Lattice gas on the square-octagon lattice, with a hard core, V₄, V₅ and V₆

The infinite square-octagon lattice consists of the integer points (x, y) with exactly one coordinate divisible by 3, with metric R² = x² + y². Each site has an occupation n = 0 or 1, and H = Σ V nᵢnⱼ, counting each pair once, with couplings labelled by symmetry class. No two particles may form a pair of class 1, 2 or 3.

class | R² | example | pairs per site
1 | 1 | (1,0) to (2,0) | 1/2
2 | 2 | (1,0) to (0,1) | 1
3 | 4 | (−1,0) to (1,0) | 1/2
4 | 5 | (2,0) to (0,1) | 2
5 | 8 | (2,0) to (0,2) | 1
6 | 9 | (−2,0) to (1,0) | 1

Bound the least energy per site E₀ at each density θ from 0 to close packing, for (V₄, V₅, V₆) = (5, −4, 4), (10, −1, 6) and (5, 1, 3).

With spatial averages θ = ⟨n⟩ and P = ⟨nᵢnⱼ⟩, the energy per site is E = 2V₄P₄ + V₅P₅ + V₆P₆. An inequality that holds in every state of a small cluster can be averaged over all the cluster's symmetry images. That makes it a linear constraint on these moments in any configuration, periodic or not. Below, a, b, c, … are the values on a cluster's sites, in order, and brackets give the classes of their pairs. Coexisting domains of two structures attain the chord between their points (θ, E). Kanamori's method proves a chord to be E₀ by writing E minus the chord as a sum of nonnegative terms.

For (5, −4, 4), E = 10P₄ − 4P₅ + 4P₆. A search of periodic cells suggests these structures, with moments (θ, P₄, P₅, P₆):
I: the empty lattice; (0, 0, 0, 0); E = 0
II: particles only at (4,0), (0,1), (2,3), (0,5), with periods (6,−3), (3,6) (20-site cell); (1/5, 0, 1/5, 0); E = −4/5
III: particles only at (0,1), (2,3), (0,5), with periods (3,0), (0,9) (12-site cell); (1/4, 1/12, 1/6, 1/12); E = 1/2

On the triangle a (1,0), b (2,0), c (0,2) [ab excluded; ac in class 4; bc in 5], the integer N = a+b−c has ⟨N⟩ = θ and ⟨N²⟩ = 3θ − 2P₄ − 2P₅, so N(N−1) ≥ 0 gives L₁ = θ − P₄ − P₅ ≥ 0.
Chord I–II is exact, as E + 4θ = 4L₁ + 14P₄ + 4P₆ ≥ 0.
On the 4-site cluster a (−2,0), b (1,0), c (0,1), d (0,2) [bc, cd excluded; ac, bd in 4; ad in 5; ab in 6], N = b+c+d−a has ⟨N⟩ = 2θ and ⟨N²⟩ = 4θ − 2P₅ − 2P₆, so N(N−1) ≥ 0 gives L₂ = θ − P₅ − P₆ ≥ 0.
On a (0,−1), b (−1,0), c (1,0), d (2,0), e (0,1) [ab, ac, ae, bc, be, cd, ce excluded; ad, de in 4; bd in 6], N = a+b+c+d+e has ⟨N⟩ = 5θ and ⟨N²⟩ = 5θ + 4P₄ + 2P₆, so (N−1)(N−2) ≥ 0 gives L₃ = 1 − 5θ + 2P₄ + P₆ ≥ 0.
Chord II–III is exact, as E − (26θ − 6) = 2L₁ + 2L₂ + 6L₃ ≥ 0.
On a (0,−1), b (−2,0), c (1,0), d (0,1) [ac, ad, cd excluded; ab, bd in 4; bc in 6], N = a−b+c+d has ⟨N⟩ = 2θ and ⟨N²⟩ = 4θ − 4P₄ − 2P₆, so N(N−1) ≥ 0 gives L₄ = θ − 2P₄ − P₆ ≥ 0.
Also 1/4 − θ = (1/4)L₃ + (1/4)L₄, so III is close-packed.

So at chemical potential μ the ground state has θ = 1/5 for −4 < μ < 26. A linear program at fixed θ also bounds E₀, starting from the range that the one-site moment leaves each term alone (Fréchet's inequalities). The table gives its bound at the θ of II and III as larger clusters are admitted, and the worst gap there, relative to |E| = 4/5 of II.

θ | 1/5 | 1/4 | gap
each term alone (Fréchet) | −4/5 | −1 | 188%
plus L on ≤ 3 sites | −4/5 | −1 | 188%
plus L on ≤ 4 sites | −4/5 | −1 | 188%
plus L on ≤ 5 sites | −4/5 | 1/2 | 0

For (10, −1, 6), E = 20P₄ − P₅ + 6P₆. The candidates are:
I: θ = 0, E = 0
II: θ = 1/5, E = −1/5
IV: particles only where x ≡ 2 mod 3 (4-site cell); (1/4, 0, 0, 1/4); E = 3/2

Chord I–II is exact, as E + θ = L₁ + 21P₄ + 6P₆ ≥ 0.
Chord II–IV is exact, as E − (34θ − 7) = L₂ + 7L₃ + 6P₄ ≥ 0.
So θ = 1/5 for −1 < μ < 34. At θ = 1/4 the linear program's bound, with Fréchet's inequalities always kept, drops from 3/2 to 5/4 without L₂ and −1/4 without L₃. No other single L matters there.

For (5, 1, 3), E = 10P₄ + P₅ + 3P₆. The candidates are:
I: θ = 0, E = 0
V: particles only where y ≡ 1, 5 mod 9 (12-site cell); (1/6, 0, 0, 0); E = 0
II: θ = 1/5, E = 1/5
IV: θ = 1/4, E = 3/4

Chord I–V is exact, as E = 10P₄ + P₅ + 3P₆ ≥ 0.
On a (0,−1), b (−1,0), c (1,0), d (2,0), e (0,1), f (0,2) [ab, ac, ae, bc, be, cd, ce, ef excluded; ad, bf, cf, de in 4; df in 5; af, bd in 6], N = a+b+c+d+e+f has ⟨N⟩ = 6θ and ⟨N²⟩ = 6θ + 8P₄ + 2P₅ + 4P₆, so (N−1)(N−2) ≥ 0 gives L₅ = 1 − 6θ + 4P₄ + P₅ + 2P₆ ≥ 0.
Chord V–II is exact, as E − (6θ − 1) = L₅ + 6P₄ + P₆ ≥ 0.
Chord II–IV is exact, as E − (11θ − 2) = L₃ + L₅ + 4P₄ ≥ 0.
So θ = 1/6 for 0 < μ < 6 and θ = 1/5 for 6 < μ < 11.

The searches whose results were kept took 0.02 s, with candidate clusters and inequalities already listed.